A lower bound on the ²P energy of Sc¹⁸⁺, starting from three moments of the distance between electrons

In Sc¹⁸⁺, N = 3 electrons move around a fixed nucleus of charge Z = 21. In atomic units their nonrelativistic Hamiltonian is H = Σ h_i + Σ 1/r_ij, with h = −½∇² − Z/r and the second sum over the 3 pairs. We bound E, the lowest energy with total spin S = 1/2, orbital angular momentum L = 1 and even parity, in the continuum and not just in a basis set. H conserves those and the z components of S and L, so we fix them all. States and levels of H always mean those of this sector. Working is shown rounded, but the final bounds have been verified in interval arithmetic from the exact integrals. Bounds on E are rounded outwards, and the windows between them come from the printed numbers. Some other working uses unrounded values, so its last digits may not match, and a number printed as zero may only be small.

Shells and pairs
The levels of h are −Z²/2n², which is −220.5 for the K shell (1s) and −55.125 for the L shell (2s and 2p). Call everything orthogonal to them external, or X. There h ≥ −Z²/18 = −24.50. With two K electrons, the remaining one would need l = 1, which has odd parity. The lowest occupation of the shells is KL², with a one-electron energy of −(3/4)Z² = −330.75. Its only ²P term comes from the configuration 1s 2p².

The mean of any function of r₁₂ in a pair state is a combination of the direct and exchange radial integrals F^k and G^k of its k-th Legendre component. For Z = 1 these are:
integral | r₁₂ | 1/r₁₂ | 1/r₁₂²
F⁰(1s,2s) | 1007/162 | 17/81 | 0.09007
G⁰(1s,2s) | −896/19683 | 16/729 | 512/10935
F⁰(1s,2p) | 2549/486 | 59/243 | 0.08833
G¹(1s,2p) | −896/2187 | 112/2187 | 256/3645
F⁰(2p,2p) | 1815/256 | 93/512 | 11/210
F²(2p,2p) | −165/256 | 45/512 | 2/21

They scale as 1/Z, Z and Z². Here are the pair states at Z = 21, with the mean number of pairs that the ²P term has in each.
pair | number | integrals | ⟨r₁₂⟩ | ⟨1/r₁₂⟩ | ⟨1/r₁₂²⟩
1s2s ¹S | 0 | F⁰ + G⁰ | 0.2938 | 4.868 | 60.37
1s2s ³S | 0 | F⁰ − G⁰ | 0.2982 | 3.947 | 19.07
1s2p ¹P° | 3/2 | F⁰ + (1/3)G¹ | 0.2433 | 5.457 | 49.28
1s2p ³P° | 1/2 | F⁰ − (1/3)G¹ | 0.2563 | 4.740 | 28.63
2p² ³P | 1 | F⁰ − (1/5)F² | 0.3438 | 3.445 | 14.70

The upper bound
Summed over the pairs, the repulsion is (3/2)·5.457 + (1/2)·4.740 + 3.445 = 14.00, so the hydrogenic state has the energy −316.75. With Z − q in place of Z in its orbitals, it has −(3/4)(Z² − q²) + 0.6667(Z − q). That is least at q = 0.444, and gives E ≤ −316.89. Hydrogenic orbitals with the separate charges 21 for 1s and 19.7 for 2p give E ≤ −317.18.

A first lower bound
Bazley's inequality says that 1/r₁₂ ≥ Π(Π r₁₂ Π)⁻¹Π for any projector Π on pair states. For each pair we may choose Π according to where the other electrons are, since that commutes with everything that acts on the pair. Take Π to project on the KL or LL pair states, whichever makes the number of K electrons 1, and Π = 0 if neither does. The resulting Hamiltonian conserves the occupation of the shells. With one K electron, each pair within the K and L shells keeps a repulsion of 1/⟨r₁₂⟩. All other pairs keep nothing.

In KL² the repulsion kept is (3/2)·4.111 + (1/2)·3.902 + 2.909 = 11.03, which gives an energy of −319.72. Each other occupation that occurs in the sector has a floor under its energy.
occupation | one-electron energy ≥ | lowest term | repulsion kept | floor
KLX | −300.12 | 1s 2s ³S | 3.35 | −296.77
KX² | −269.50 | – | 0 | −269.50
L³ | −165.38 | – | 0 | −165.38
L²X | −134.75 | – | 0 | −134.75
LX² | −104.12 | – | 0 | −104.12
The only remaining occupation that symmetry doesn't rule out is X³, with a floor of −73.50.
Every floor is higher, so E ≥ −319.73.

Spending the spare energy
The other occupations have energy to spare, and we can trade it for more repulsion in the lowest one. Write V = 1/r₁₂, W = Π(Π r₁₂ Π)⁻¹Π and Q = 1 − Π. Bazley's inequality loses Δ = ΠVΠ − W. For any operator Y, expanding (1 − r₁₂Y)†V(1 − r₁₂Y) ≥ 0 gives V ≥ Y + Y† − Y†r₁₂Y. With Y = (1 − τ)W + τVΠ, that is V ≥ ΠVΠ − (1 − τ)²Δ + τ(QVΠ + ΠVQ). The last term takes the pair out of Π, and we remove it by completing a square with any κ > 0:
V ≥ ΠVΠ − (1 − τ)²Δ − τ²σ²/κ − κQ, where σ² = ΠV²Π − (ΠVΠ)².
The best τ is Δκ/(Δκ + σ²), which recovers τΔ. In return, a pair that is outside Π now attracts with strength κ. We use this only where the other electrons' shells are those of KL² less a pair in Π, with its own κ and τ for KL and LL pairs, and keep Bazley's inequality elsewhere.

For example, 1s2p ¹P° has Δ = 5.457 − 1/0.2433 = 1.35 and σ² = 49.28 − 5.457² = 19.5. For small κ a class of pairs recovers about κΔ²/σ². Q can be divided as well. Let a pair with both electrons external pay κ′ in place of κ. If σ′² is the share of σ² that comes from such states, then σ²/κ becomes (σ² − σ′²)/κ + σ′²/κ′. Finding σ′² takes further exact integrals, beyond the three moments. Summed over the pairs:
pairs | Δ | σ² | σ′² | Δ²/σ²
KL | 2.44 | 32.3 | 13.5 | 0.18
LL | 0.536 | 2.83 | 1.59 | 0.10

Each other occupation pays for every pair whose removal leaves the same shells as removing a pair from KL². Its spare energy, the height of its floor above −319.72, has to cover both that payment and the gain in the bound.
occupation | spare energy | payment
KLX | 22.95 | κ_KL + κ_LL
KX² | 50.22 | κ′_LL
L³ | 154.3 | 3κ_KL
L²X | 185.0 | 2κ_KL
LX² | 215.6 | κ′_KL

The occupation with the least to spare for each payment is KLX. A unit of its spare energy buys at first 0.18 from KL pairs or 0.10 from LL pairs, if κ′ = κ. We optimize the prices in several forms, to two digits, and note which occupation has the least left over.
form | κ_KL | κ_LL | κ′_KL | κ′_LL | least left over | gain
all equal | 10 | 10 | 10 | 10 | KLX | 1.40
only KL pairs | 21 | 0 | 21 | 0 | KLX | 1.49
only LL pairs | 0 | 22 | 0 | 22 | KLX | 0.43
κ′ = κ in each class | 17 | 3.9 | 17 | 3.9 | KLX | 1.60
all free | 17 | 3.9 | 210 | 48 | KLX | 1.97

The proof
KL pairs: σ²/κ is 18.9/17 + 13.5/210 = 1.17, so take τ = 0.68 ≈ 2.44/(2.44 + 1.17). The loss is 0.32²·2.44 + 0.68²·1.17 = 0.792.
LL pairs: σ²/κ is 1.24/3.9 + 1.59/48 = 0.351, so take τ = 0.60 ≈ 0.536/(0.536 + 0.351). The loss is 0.40²·0.536 + 0.60²·0.351 = 0.212.
So KL² keeps a repulsion of 14.00 − 1.00 = 13.00, for an energy of −317.75. After paying, the lowest other floors are −296.77 − 17 − 3.9 = −317.67 for KLX, −269.50 − 48 = −317.50 for KX² and −104.12 − 210 = −314.12 for LX².

Result
−317.76 ≤ E ≤ −317.18. The window of 0.58 is 4.1% of the hydrogenic state's repulsion, where Bazley's inequality alone left 2.55. For comparison, we try the hydrogenic states of two other terms, each at its best q. Both come out below our window, and the higher is 1s 2p² ⁴P. It has a repulsion of 0.6155Z, so with q = 0.410 its energy is at most −317.95. That proves that the lowest ²P state lies at least 0.19 above the lowest ⁴P state.